Casimir inequalities for the spin-½ Heisenberg chain of bow ties

Each cell n ∈ ℤ has spins aₙ, bₙ, cₙ, dₙ and fₙ of length ½ (ħ = 1), and

H = Σₙ [2 (aₙ·cₙ + bₙ·cₙ + cₙ·dₙ + cₙ·fₙ + aₙ·bₙ + dₙ·fₙ) + dₙ·aₙ₊₁ + fₙ·bₙ₊₁].

Bound the ground-state energy per cell, e, in exact rationals by adding angular momenta.

Bounds and percentage ranges are rounded outwards (lower ends down, upper ends up). The gap and percentages come from the printed bounds.

Averaged over n, let x = ⟨aₙ·cₙ + bₙ·cₙ + cₙ·dₙ + cₙ·fₙ⟩/4, y = ⟨aₙ·bₙ + dₙ·fₙ⟩/2 and z = ⟨dₙ·aₙ₊₁ + fₙ·bₙ₊₁⟩/2, so that e = 8x + 4y + 2z. A block here is two groups of spins, with one coupling inside each and one between them. The pairs in a group of total length A add up to [A(A + 1) − Σs(s + 1)]/2, and groups of lengths A ≥ B have a scalar product in [−B(A + 1), AB]. A block's lowest level, averaged over its images under the lattice's symmetries, is a linear inequality on the means, and a linear program combines these.

Single bonds give x ≥ −3/4, y ≥ −3/4 and z ≥ −3/4, so e ≥ −6 − 3 − 3/2 = −21/2 = −10.5.

Blocks of three spins:
- (a₁ + b₁ + c₁)² ≥ 3/4 (spin ½ or more) puts its three pairs' sum at or above (3/4 − 3×3/4)/2, so 2x + y ≥ −3/4 (the last optimum had −9/4).
Then e = 4(2x + y) + 2z ≥ −3 − 3/2 = −9/2 = −4.5. An optimal point is x = −1/4, y = −1/4, z = −3/4. Such blocks of four, five or six gain nothing in x, y and z alone.

Bring in the uncoupled p = ⟨dₙ·bₙ₊₁ + fₙ·aₙ₊₁⟩/2 and q = ⟨cₙ·aₙ₊₁ + cₙ·bₙ₊₁ + dₙ·cₙ₊₁ + fₙ·cₙ₊₁⟩/4, which must cancel in the end:
- With c₁ + f₁ + a₂ of length ½ or 3/2, 3 d₁·(c₁ + f₁ + a₂) + c₁·f₁ + c₁·a₂ + f₁·a₂ is at least −9/4 − 3/4 = −3 or −15/4 + 3/4 = −3, so 4x + 3y + 3z + p + q ≥ −3.
- (c₁ + d₁ + a₂)² ≥ 3/4 (spin ½ or more) puts its three pairs' sum at or above (3/4 − 3×3/4)/2, so x + z + q ≥ −3/4.
- With c₁ + f₁ of length 0 or 1, −2 a₂·(c₁ + f₁) + c₁·f₁ is at least 0 − 3/4 = −3/4 or −1 + 1/4 = −3/4, so x − 2p − 2q ≥ −3/4.
- With a₂ + b₂ of length 0 or 1, −2 c₁·(a₂ + b₂) + a₂·b₂ is at least 0 − 3/4 = −3/4 or −1 + 1/4 = −3/4, so y − 4q ≥ −3/4.
Then e = (11/4)(2x + y) + (1/3)(4x + 3y + 3z + p + q) + (x + z + q) + (1/6)(x − 2p − 2q) + (1/4)(y − 4q) ≥ −33/16 − 1 − 3/4 − 1/8 − 3/16 = −33/8 = −4.125. An optimal point is x = −3/8, y = 0, z = −9/16, p = 0, q = 3/16.

Bring in the uncoupled r = ⟨aₙ·fₙ + bₙ·dₙ⟩/2 and t = ⟨aₙ·dₙ + bₙ·fₙ⟩/2, which must cancel in the end:
- With a₁ + b₁ + d₁ + f₁ of length 0, 1 or 2, 4 c₁·(a₁ + b₁ + d₁ + f₁) + a₁·b₁ + a₁·d₁ + a₁·f₁ + b₁·d₁ + b₁·f₁ + d₁·f₁ is at least 0 − 3/2 = −3/2, −4 − 1/2 = −9/2 or −6 + 3/2 = −9/2, so 8x + y + r + t ≥ −9/4.
- With a₁ + b₁ of length 0 or 1, −2 d₁·(a₁ + b₁) + a₁·b₁ is at least 0 − 3/4 = −3/4 or −1 + 1/4 = −3/4, so y − 2r − 2t ≥ −3/4.
Then e = (17/10)(2x + y) + (2/3)(4x + 3y + 3z + p + q) + (1/5)(8x + y + r + t) + (1/3)(x − 2p − 2q) + (1/10)(y − 2r − 2t) ≥ −51/40 − 2 − 9/20 − 1/4 − 3/40 = −81/20 = −4.05. An optimal point is x = −3/10, y = −3/20, z = −21/40, p = 3/40, q = 3/20, r = 1/20, t = 1/4.

All two-group blocks of up to six among seven consecutive spins (ordered a₁, b₁, c₁, d₁, f₁, a₂, …), with 12 unknowns, stay at −81/20. The uncoupled p, q, r and t were picked with hindsight, by trying subsets of the means in this program's certificate.

From above, take products of blocks in which two groups at full length are coupled to their least total spin. The projection theorem gives the moments, and a bond between blocks has their product. Periods of 1 and 2 cells were searched.
- Single spins, repeated every cell: point a₁, c₁, f₁ up and b₁, d₁ down. Then x = (−2×1/4 + 2×1/4)/4 = 0, y = −1/4 and z = −1/4, so e ≤ −3/2 = −1.5.
- Pairs, repeated every two cells: couple a₁ with b₁ to a singlet, so that ⟨a₁·b₁⟩ = −3/4; likewise c₁ with f₁; likewise d₁ with a₂; likewise b₂ with c₂; likewise d₂ with f₂. Then x = (6×0 − 2×3/4)/8 = −3/16, y = (−2×3/4 + 2×0)/4 = −3/8 and z = (−3/4 + 3×0)/4 = −3/16, so e ≤ −27/8 = −3.375.
- Up to five spins: nothing lower was found.

Numerically, locally translation-invariant density matrices on 11 spins certify e ≥ −3.723 (0.9 s for the best cluster tried), and a matrix-product state of bond dimension 32 certifies e ≤ −3.673 (2 s). The gap between the rational bounds −81/20 and −27/8 is 0.675, about 18% of |e| ≈ 3.673. By the numerical bounds, the rational lower bound's own error is 48 to 56% of that gap.

The matrix-product state has x = −0.1901, y = −0.3153, z = −0.4460, p = 0.1199, q = 0.0907, r = 0.0201 and t = 0.0201 (uncertified). Its excess over −81/20 is the sum of each inequality's slack times its multiplier:

inequality | slack | multiplier | product
2x + y ≥ −3/4 | 0.0545 | 17/10 | 0.0927
4x + 3y + 3z + p + q ≥ −3 | 0.1663 | 2/3 | 0.1109
8x + y + r + t ≥ −9/4 | 0.4541 | 1/5 | 0.0908
x − 2p − 2q ≥ −3/4 | 0.1387 | 1/3 | 0.0462
y − 2r − 2t ≥ −3/4 | 0.3543 | 1/10 | 0.0354

These products, from the rounded means, add up to 0.3760.